Certified bond orders and spin correlations of a ring of 7 sites with bonds to first and second neighbours in the attractive Hubbard model

The seven sites have one orbital each, and the 14 bonds are 1–2–…–7, 1–3, 1–6, 1–7, 2–4, 2–7, 3–5, 4–6 and 5–7. The Hamiltonian is H = −t Σ hᵢⱼ + U Σ nᵢ↑nᵢ↓, where hᵢⱼ = Σσ (c†ᵢσ cⱼσ + h.c.) hops along a bond. Here t = 1 and U = −2, so energies are in units of t.

Consider the lowest state of this finite lattice model with six electrons and total spin S = Sᶻ = 0, or the equal mixture if there are several. We bound its expectation values of seven local operators X, such as h₁₂, n₁↑n₁↓ and S₁·S₂. A bond's order is ⟨hᵢⱼ⟩/2.

Bounds are rounded outwards (lower ones down, upper ones up). Ratios and percentages come from the printed numbers.

The one-electron levels are −4, −0.802 (twice), 0.555 (twice) and 2.247 (twice), so six free electrons close a shell below a gap of 1.357. A Lanczos vector of spin 0 over 1225 determinants shows that the lowest singlet has ⟨H⟩ ≤ −14.2128, against −13.7791 for the best determinant found, a correlation energy of 0.4337. So that singlet's ⟨X⟩ lies between the least and greatest values over all moments that obey its ceiling on ⟨H⟩, make ⟨A†B⟩ a positive semidefinite matrix, and have ⟨A†Z⟩ = 0 for Z = Σnᵢ − 6 and the total Sᶻ and S⁺. They are also invariant under spin rotations and the 14 permutations of the sites that preserve H. A and B run over 1, cᵢσ, nᵢ, nᵢ↑nᵢ↓, cᵢ↑cᵢ↓ and the spins Sᵢ and the families below, together with adjoints, spin-rotated images and i ↔ j.

level | added | moments | ⟨H⟩ ≥ | room under the ceiling | room/correlation energy | seconds for all X
1 | nᵢ↓cᵢ↑ on the 7 sites | 26 | −14.5274 | 0.3146 | 73% | 0.5
2 | c†ⱼ↓cᵢ↑cᵢ↓ on the 14 bonds; nᵢcⱼ↑ on the 14 bonds | 139 | −14.3068 | 0.0940 | 22% | 2.4
3 | c†c and cc on all 21 pairs (the D, Q and G conditions); c†ₖ↓cᵢ↑cᵢ↓ on the 7 pairs i, k two bonds apart; nᵢcₖ↑ on the 7 pairs i, k two bonds apart; Sᶻᵢcⱼ↑ + S⁻ᵢcⱼ↓ on the 14 bonds | 309 | −14.2244 | 0.0116 | 2.7% | 14
4 | stationarity conditions, ⟨[H, A†B]⟩ = 0, true of any eigenstate, for A and B of the form cᵢ↑ or nᵢ↓cᵢ↑ | 309 | −14.2242 | 0.0114 | 2.6% | 14

Each end of each interval on ⟨X⟩ has its own verified certificate.

X | free electrons | level 1 | level 2 | level 3 | level 4 | symmetry-averaged trial state
h₁₂ | 1.284 | [0.82, 1.27] | [1.053, 1.252] | [1.1593, 1.2243] | [1.1716, 1.2157] | 1.2011
h₁₃ | 0.317 | [0.28, 0.57] | [0.306, 0.423] | [0.3239, 0.3584] | [0.3257, 0.3537] | 0.3366
h₁₂ − h₁₃ | 0.967 | [0.26, 0.96] | [0.63, 0.94] | [0.8029, 0.8977] | [0.8182, 0.8895] | 0.8645
n₁↑n₁↓ | 0.184 | [0.220, 0.334] | [0.226, 0.286] | [0.2382, 0.2595] | [0.2433, 0.2533] | 0.2464
S₁·S₂ | −0.155 | [−0.29, 0.20] | [−0.28, 0.19] | [−0.1098, −0.0910] | [−0.1049, −0.0970] | −0.1023
S₁·S₃ | −0.009 | [−0.29, 0.20] | [−0.28, 0.19] | [−0.0235, −0.0115] | [−0.0224, −0.0121] | −0.0172
S₁·S₄ | −0.020 | [−0.29, 0.20] | [−0.28, 0.19] | [−0.0218, −0.0123] | [−0.0215, −0.0126] | −0.0171

Level 1 proves that ⟨h₁₂⟩ > ⟨h₁₃⟩ and that the interaction raises ⟨n₁↑n₁↓⟩. Level 3 proves that the interaction raises ⟨S₁·S₂⟩. Subtracting level 4's intervals of h₁₂ and h₁₃ would give [0.8179, 0.8900], about the same as bounding the difference itself.

A worse trial state raises the ceiling. At level 3 the interval for h₁₃ then grows like this:

ceiling raised by | room | interval | width/√room
0 | 0.0116 | [0.3239, 0.3584] | 0.32
0.01 | 0.0216 | [0.3189, 0.3664] | 0.32
0.03 | 0.0416 | [0.3123, 0.3789] | 0.33
0.2 | 0.2116 | [0.2834, 0.4477] | 0.36

From the first row to the third, the width goes as the room to the power 0.52, near the ½ expected if the least energy at fixed ⟨X⟩ is quadratic in ⟨X⟩.